A particle in a polyomino of 19 squares

· · A B · ·
· C D E · ·
· F G H I ·
· J K L M ·
N O P Q R S

A to S are unit squares. Bound the lowest eigenvalue λ of the continuum −∇² in the lettered region, with ψ = 0 on its walls. Then bound the probabilities of some well-occupied squares.

Bounds, including those on probabilities, are rounded outwards (lower ones down, upper ones up). Gaps and the probabilities' ranges come from the printed bounds.

Enlarging the region lowers λ, so the enclosing 6×5 box gives λ ≥ π²(1/36 + 1/25) ≥ 0.6689. Rounding it into a disc of the same area 19 also lowers it (Faber–Krahn), so λ ≥ 2.4048²π/19 ≥ 0.9562. Along a wall-to-wall chord of length ℓ, the kinetic energy is at least π²/ℓ² per unit probability. Summed over the axis-parallel chords through a point, 1/ℓ² is 1/36 + 1/25 = 61/900 in P and Q; 1/36 + 1/16 = 13/144 in O; 1/25 + 1/16 = 41/400 in G, H, K and L; 1/16 + 1/16 = 1/8 in F and J; 1/36 + 1/9 = 5/36 in R; 1/25 + 1/9 = 34/225 in D and E; and no less in A, B, C, I, M, N and S. So λ ≥ 61π²/900 ≥ 0.6689.

The inscribed 3×4 rectangle CDEFGHJKLOPQ gives λ ≤ 25π²/144 ≤ 1.714. A better trial state mixes the normalized ground states of three rectangles, each extended by zero: u₁ on CDEFGHJKLOPQ (3×4, level 1.714), u₂ on FGHIJKLMOPQR (4×3, level 1.714) and u₃ on ABDEGHKLPQ (2×5, level 2.863). Where they overlap, (∫uᵢuⱼ, ∫∇uᵢ·∇uⱼ) is (0.794, 0.980) for u₁u₂; (0.753, 1.13) for u₁u₃; (0.622, 0.630) for u₂u₃. These are rounded to the safe side, and ψ = 9u₁ + 10u₂ + 2u₃ has ∫ψ² ≥ 379.908 and ∫|∇ψ|² ≤ 563.966, so λ ≤ 1.485.

Hersch's method gives each shared edge its own number p, and adds p∫ψ² over that edge to the energy on one side and −p∫ψ² on the other, which changes nothing in total. Each square then separates into intervals with these Robin coefficients at their ends (∞ at walls), and λ is at least the lowest square's level. The table gives each interval's two coefficients and its ground state, with rounded constants and coordinates measured within the square, and adds up the exact levels, each rounded down.

square | x ends: ground state | y ends: ground state | level ≥
A | (∞, 0.48): sin(1.83x) | (−1.62, ∞): sinh(1.45(1−y)) | 3.340 − 2.107 = 1.233
B | (−0.48, ∞): sin(1.19(1−x)) | (−1.05, ∞): sinh(0.389(1−y)) | 1.407 − 0.152 = 1.255
C | (∞, −1.03): sinh(0.301x) | (−0.51, ∞): sin(1.15(1−y)) | −0.091 + 1.333 = 1.242
D | (1.03, 0.24): cos(1.02x − 0.79) | (−0.52, 1.62): sin(0.433(1−y) + 0.26) | 1.042 + 0.187 = 1.229
E | (−0.24, ∞): sin(1.40(1−x)) | (−0.88, 1.05): sinh(0.846(1−y) + 1.1) | 1.963 − 0.716 = 1.247
F | (∞, −0.74): sin(0.861x) | (0.05, 0.51): cos(0.701y − 0.071) | 0.740 + 0.490 = 1.230
G | (0.74, 0.16): cos(0.879x − 0.70) | (0.02, 0.52): cos(0.681y − 0.029) | 0.773 + 0.464 = 1.237
H | (−0.16, 1.3): sin(0.816(1−x) + 0.56) | (−0.08, 0.88): cos(0.756y + 0.11) | 0.666 + 0.571 = 1.237
I | (−1.3, ∞): sinh(0.978(1−x)) | (−0.13, ∞): sin(1.48(1−y)) | −0.956 + 2.200 = 1.244
J | (∞, −0.71): sin(0.906x) | (0.59, −0.05): cos(0.656y − 0.73) | 0.821 + 0.430 = 1.251
K | (0.71, 0.06): cos(0.800x − 0.73) | (0.78, −0.02): cos(0.767y − 0.79) | 0.640 + 0.588 = 1.228
L | (−0.06, 0.78): cos(0.734x + 0.082) | (0.76, 0.08): cos(0.834y − 0.74) | 0.538 + 0.696 = 1.234
M | (−0.78, ∞): sin(0.795(1−x)) | (0.55, 0.13): cos(0.780y − 0.61) | 0.631 + 0.607 = 1.238
N | (∞, −2.95): sinh(2.93x) | (∞, ∞): sin(πy) | −8.605 + 9.869 = 1.264
O | (2.95, −0.7): sin(0.325x + 0.11) | (∞, −0.59): sin(1.06y) | 0.105 + 1.133 = 1.238
P | (0.7, 0.03): cos(0.774x − 0.74) | (∞, −0.78): sin(0.795y) | 0.599 + 0.631 = 1.230
Q | (−0.03, 0.74): cos(0.743x + 0.040) | (∞, −0.76): sin(0.828y) | 0.552 + 0.686 = 1.238
R | (−0.74, 2.95): sin(0.125(1−x) + 0.042) | (∞, −0.55): sin(1.11y) | 0.015 + 1.234 = 1.249
S | (−2.95, ∞): sinh(2.93(1−x)) | (∞, ∞): sin(πy) | −8.605 + 9.869 = 1.264

Hence λ ≥ 1.228, set by K. Subdividing tightens this. Each row below uses the optimal p on its grid for the lower bound, and Rayleigh–Ritz with piecewise biquadratic functions for the upper one. Graded parts grow as 1:3:5:… from both ends.

parts per side | numbers p | functions | lower | upper | gap/upper | time
1 | 27 | 55 | 1.236 | 1.290 | 4.2% | 7 ms
2 equal | 130 | 261 | 1.256 | 1.284 | 2.2% | 20 ms
4 equal | 564 | 1129 | 1.268 | 1.282 | 1.1% | 40 ms
8 equal | 2344 | 4689 | 1.2748 | 1.2804 | 0.44% | 0.2 s
8 graded | 2344 | 4689 | 1.2769 | 1.2800 | 0.24% | 0.2 s
16 graded | 9552 | 19105 | 1.27898 | 1.27982 | 0.066% | 1.1 s

The certificate's 1.228 closes 84% of the gap between Faber–Krahn's 0.9562 and the upper bound 1.27982.

Add a potential ±v where the ground state has probability P. As a trial state it gives λ(±v) ≤ λ ± vP, so with λ ≤ 1.27982, Hersch's lower bounds on λ(+v) and λ(−v) confine P.

place | v | λ(+v) ≥ | λ(−v) ≥ | proved range of P | best trial state
G | 0.2 | 1.31424 | 1.24065 | 17.2% to 19.6% | 18.4%
K | 0.2 | 1.31342 | 1.24152 | 16.8% to 19.2% | 18.0%
L | 0.2 | 1.30904 | 1.24577 | 14.6% to 17.1% | 15.8%
H | 0.2 | 1.30375 | 1.25171 | 11.9% to 14.1% | 13.0%